A lower bound from overlapping impurity models for an 11-site piece of the triangular lattice in the Hubbard model

The sites, with one orbital each, lie on a triangular grid:

 1   2       3
   4   5   6   7   8
         9      10  11

The 16 nearest-neighbour bonds are 1–2, 4–5–6–7–8, 10–11, 1–4, 2–4, 2–5, 3–6, 3–7, 5–9, 6–9, 7–10, 8–10 and 8–11. The Hamiltonian is H = −t Σ hᵢⱼ + U Σ nᵢ↑nᵢ↓, where hᵢⱼ = Σσ (c†ᵢσ cⱼσ + h.c.) hops along a bond. Here t = 1 and U = 2, so energies are in units of t.

We bound E₀, the lowest energy of this finite lattice model with six electrons, by writing H as small impurity models plus free electrons.

Bounds are rounded outwards (lower ones down, upper ones up). Gaps and their percentages come from the printed numbers.

The one-electron levels are −3.107, −2.641, −1.788, −0.724, 0.526, 0.589, 1 (twice), 1.369, 1.776 and 2, so six free electrons close a shell below a gap of 1.064. The best determinant found gives −13.374 and a Lanczos vector of spin 0 over 27,225 determinants gives E₀ ≤ −13.659. The difference, 0.285, serves as the correlation energy.

Let P be the spin-summed density matrix of free electrons at a temperature τ. For τ = 0.2, the best of seven tried for single sites, the chemical potential is −1.25 and the occupations, each rounded from its full value, are over 1.99 (×2), 1.87, 0.13 and under 0.01 (×7). In P, site i is tied to just one other orbital, its bath fᵢ ∝ Σ Pᵢⱼcⱼ over j ≠ i. Since 2n↑n↓ = (n − 1)² + (n − 1), we take from H, for each site, the two-orbital piece (nᵢ − 1)² − vΣσ(c†ᵢσfᵢσ + h.c.) + a(nᵢ − 1) + b(Σσ f†ᵢσfᵢσ − 1), with fᵢ normalized. What remains has no interaction, and the lowest energies of all the parts add up to a lower bound, although the fᵢ overlap. A piece's lowest energy is taken over all electron numbers. Below, fᵢ is row i of 100P, rounded and without its smallest entries, for the first of the equivalent sites; v, a and b are tuned; and the slack is the piece's mean in the symmetry-averaged trial state less its bound.

sites | fᵢ ∝ | v | a | b | energy ≥ | slack
1, 11 | 50c₂ + 50c₄ + 26c₅ − 15c₃ − 14c₆ − 10c₇ + 9c₁₁ + 6c₈ + 6c₁₀ − 5c₉ | 0.44 | 1.49 | 0.23 | −0.8189 | 0.012
2, 4, 8, 10 | 60c₄ + 50c₁ + 41c₅ − 12c₃ − 9c₇ + 6c₉ + 6c₁₁ | 0.88 | 1.85 | 0.55 | −1.5944 | 0.011
3, 9 | 50c₆ + 38c₇ + 26c₉ + 16c₅ − 15c₁ − 12c₂ − 12c₄ + 6c₈ + 6c₁₀ − 5c₁₁ | 0.21 | 1.22 | 0.1 | −0.3785 | 0.020
5, 7 | 43c₆ + 41c₂ + 41c₄ + 38c₉ + 26c₁ + 16c₃ − 10c₁₁ + 9c₇ − 9c₈ − 9c₁₀ | 0.55 | 0.84 | −0.25 | −0.9252 | 0.033
6 | 50c₃ + 50c₉ + 43c₅ + 43c₇ − 14c₁ − 14c₁₁ | 0.99 | 1.71 | 0.7 | −1.6951 | 0.018

The 11 pieces add up to at least −12.3179. H's one-body matrix less theirs has eigenvalues e = −2.992, −2.678, −2.280, −2.279, −2.270 (twice), −1.827, −1.411, −1.024, −0.120 and −0.118, and the remainder is Σ e(n − 1) over those orbitals, plus (U/2)(6 − 11) = −5. With 6 electrons Σ e(n − 1) is at least 3.369, so E₀ ≥ −5 + 3.369 − 12.3179 = −13.9489. The 11 pieces' slacks add up to 0.192, which is 66% of the 0.2899 between this and the upper bound. The pieces take so much hopping that the gap at the Fermi level shrinks from 1.064 to almost nothing in the remainder.

With P unrounded, τ sets how far the baths reach. A piece can also be a bond with its baths (orthogonalized to it and each other), any one-body terms and tuned shares of U. Each bound is found and verified in about 0.2 s for sites and 0.6 s for bonds, and gaps are shares of the correlation energy.

τ | neighbours' share of Σ Pᵢⱼ², i ≠ j | E₀ ≥ from 11 sites | gap | E₀ ≥ from 16 bonds | gap
0.1 | 85% | −13.910 | 88% | −13.752 | 33%
0.2 | 88% | −13.904 | 86% | −13.762 | 36%
0.3 | 91% | −13.939 | 98% | −13.794 | 47%
0.5 | 95% | −14.010 | 123% | −13.805 | 51%
0.7 | 96% | −14.093 | 152% | −13.806 | 52%
1 | 98% | −14.171 | 180% | −13.813 | 54%
2 | 99% | −14.226 | 199% | −13.848 | 66%

At τ = 0.1, the 22 connected triples with their baths (up to six orbitals, 42 s) give E₀ ≥ −13.692, a gap of 12%. Without baths, the bounds and gaps are −15.073 (496%) for sites, −14.823 (408%) for bonds, −14.222 (198%) for triples and −13.939 (98%) for connected sets of four. At best, −13.692 ≤ E₀ ≤ −13.659. At other U, the best of those temperatures give:

U | best determinant | E₀ ≤ | τ | E₀ ≥ from sites | gap | τ | E₀ ≥ from bonds | gap
0.5 | −14.6443 | −14.6637 | 0.1 | −14.6830 | 99% | 0.1 | −14.6707 | 36%
1 | −14.219 | −14.294 | 0.1 | −14.367 | 97% | 0.1 | −14.321 | 36%
4 | −11.700 | −12.715 | 0.2 | −13.370 | 65% | 0.1 | −12.995 | 28%
8 | −9.165 | −11.615 | 1 | −12.808 | 49% | 0.2 | −12.240 | 26%